The zero-point energy of springs on a graph of six sites and seven bonds

Each site has a position x and a momentum p = −i∂/∂x. Enclose the lowest eigenvalue E₀ of
  (a) 2H = Σ pᵢ² + 2x₁² + 2x₂² + 2x₃² + 2x₄² + 2x₅² + 2x₆² + (x₁ − x₂)² + (x₁ − x₃)² + (x₂ − x₄)² + (x₃ − x₅)² + (x₄ − x₅)² + (x₄ − x₆)² + (x₅ − x₆)²
  (b) 2H = Σ pᵢ² + x₁² + x₂² + x₃² + x₄² + x₅² + x₆² + (x₁ − x₂)² + (x₁ − x₃)² + 4(x₂ − x₄)² + 4(x₃ − x₅)² + (x₄ − x₅)² + 4(x₄ − x₆)² + 4(x₅ − x₆)²

Bounds are rounded outwards (lower ones down, upper ones up), and the rounded matrix W has its diagonal lowered where the proof needs it. Percentages come from the rounded numbers as printed.

(a) The potential is xᵀKx/2, with K = [[4, −1, −1, 0, 0, 0], [−1, 4, 0, −1, 0, 0], [−1, 0, 4, 0, −1, 0], [0, −1, 0, 5, −1, −1], [0, 0, −1, −1, 5, −1], [0, 0, 0, −1, −1, 4]]. Dropping the springs gives E₀ ≥ 3√2 ≥ 4.2426, and a product of Gaussians gives E₀ ≤ ½Σ√Kᵢᵢ = 4 + √5 ≤ 6.2361. The exact answer is ½ tr √K, so let W be a rounded, symmetric √K. With A = ∇ + Wx and R = K − W², 2H = A†·A + ΣWᵢᵢ + xᵀRx. If R is diagonally dominant then R ⪰ 0, and ½ tr W is a lower bound. The energy of the state exp(−xᵀWx/2) exceeds that by ¼ tr(RW⁻¹), which is at most (tr R)/(4w) if W ⪰ w > 0.

Take W = [[1.8, −0.3, −0.3, 0, 0, 0], [−0.3, 1.8, 0, −0.2, 0, 0], [−0.3, 0, 1.8, 0, −0.2, 0], [0, −0.2, 0, 2, −0.2, −0.3], [0, 0, −0.2, −0.2, 2, −0.3], [0, 0, 0, −0.3, −0.3, 1.8]].
Then R = [[0.58, 0.08, 0.08, −0.06, −0.06, 0], [0.08, 0.63, −0.09, −0.24, −0.04, −0.06], [0.08, −0.09, 0.63, −0.04, −0.24, −0.06], [−0.06, −0.24, −0.04, 0.83, −0.29, 0.08], [−0.06, −0.04, −0.24, −0.29, 0.83, 0.08], [0, −0.06, −0.06, 0.08, 0.08, 0.58]], whose diagonal dominates by 0.3, 0.12, 0.12, 0.12, 0.12, 0.3. So E₀ ≥ 5.6. Gershgorin's discs give w = 1.2, and E₀ ≤ 5.6 + 4.08/(4·1.2) = 6.45, which does not improve on the earlier upper bound.

Take W = [[1.9, −0.25, −0.25, 0, 0, 0], [−0.25, 1.9, 0, −0.25, 0, 0], [−0.25, 0, 1.9, 0, −0.25, 0], [0, −0.25, 0, 2.1, −0.25, −0.25], [0, 0, −0.25, −0.25, 2.1, −0.25], [0, 0, 0, −0.25, −0.25, 1.9]].
Then R = [[0.265, −0.05, −0.05, −0.0625, −0.0625, 0], [−0.05, 0.265, −0.0625, 0, −0.0625, −0.0625], [−0.05, −0.0625, 0.265, −0.0625, 0, −0.0625], [−0.0625, 0, −0.0625, 0.4025, −0.0125, −0.0625], [−0.0625, −0.0625, 0, −0.0125, 0.4025, −0.0625], [0, −0.0625, −0.0625, −0.0625, −0.0625, 0.265]], whose diagonal dominates by 0.04, 0.0275, 0.0275, 0.2025, 0.2025, 0.015. So E₀ ≥ 5.9. Gershgorin's discs give w = 1.35, and E₀ ≤ 5.9 + 1.865/(4·1.35) = 1349/216 ≤ 6.2454, which does not improve on the earlier upper bound.

Hence 5.9 ≤ E₀ ≤ 6.2361, a gap of 17% of the upper bound on what the springs add (6.2361 − 4.2426 = 1.9935). Numerically (uncertified) E₀ ≈ 6.1290, so the lower bound has 68% of the slack.

(b) Now K = [[3, −1, −1, 0, 0, 0], [−1, 6, 0, −4, 0, 0], [−1, 0, 6, 0, −4, 0], [0, −4, 0, 10, −1, −4], [0, 0, −4, −1, 10, −4], [0, 0, 0, −4, −4, 9]]. Without springs, E₀ ≥ 3, and a product of Gaussians gives E₀ ≤ ½Σ√Kᵢᵢ = 3/2 + √3/2 + √6 + √10 ≤ 7.9778.

Keeping only the diagonal and the bonds, take W = [[1.4, −0.3, −0.3, 0, 0, 0], [−0.3, 2, 0, −0.8, 0, 0], [−0.3, 0, 2, 0, −0.8, 0], [0, −0.8, 0, 2.8, −0.3, −0.8], [0, 0, −0.8, −0.3, 2.8, −0.8], [0, 0, 0, −0.8, −0.8, 2.5]].
Then R = [[0.86, 0.02, 0.02, −0.24, −0.24, 0], [0.02, 1.27, −0.09, −0.16, −0.24, −0.64], [0.02, −0.09, 1.27, −0.24, −0.16, −0.64], [−0.24, −0.16, −0.24, 0.79, 0.04, 0], [−0.24, −0.24, −0.16, 0.04, 0.79, 0], [0, −0.64, −0.64, 0, 0, 1.47]], whose diagonal dominates by 0.34, 0.12, 0.12, 0.11, 0.11, 0.19. So E₀ ≥ 6.75. Gershgorin's discs give w = 0.8, and E₀ ≤ 6.75 + 6.45/(4·0.8) = 561/64 ≤ 8.7657, which does not improve on the earlier upper bound.

Take W = [[1.55, −0.25, −0.25, −0.05, −0.05, −0.05], [−0.25, 2.15, −0.05, −0.8, −0.05, −0.15], [−0.25, −0.05, 2.15, −0.05, −0.8, −0.15], [−0.05, −0.8, −0.05, 2.8, −0.3, −0.75], [−0.05, −0.05, −0.8, −0.3, 2.8, −0.75], [−0.05, −0.15, −0.15, −0.75, −0.75, 2.65]].
Then R = [[0.465, −0.1375, −0.1375, −0.0475, −0.0475, 0.06], [−0.1375, 0.6475, 0.05, −0.1825, −0.1575, 0.0625], [−0.1375, 0.05, 0.6475, −0.1575, −0.1825, 0.0625], [−0.0475, −0.1825, −0.1575, 0.8625, 0.035, −0.2675], [−0.0475, −0.1575, −0.1825, 0.035, 0.8625, −0.2675], [0.06, 0.0625, 0.0625, −0.2675, −0.2675, 0.805]], whose diagonal dominates by 0.035, 0.0575, 0.0575, 0.1725, 0.1725, 0.085. So E₀ ≥ 7.05. Gershgorin's discs give w = 0.8, and E₀ ≤ 7.05 + 4.29/(4·0.8) = 537/64 ≤ 8.3907, which does not improve on the earlier upper bound.

Hence 7.05 ≤ E₀ ≤ 7.9778, a gap of 19% of the upper bound on what the springs add (7.9778 − 3 = 4.9778). Numerically E₀ ≈ 7.4959, so the upper bound has 52% of the slack.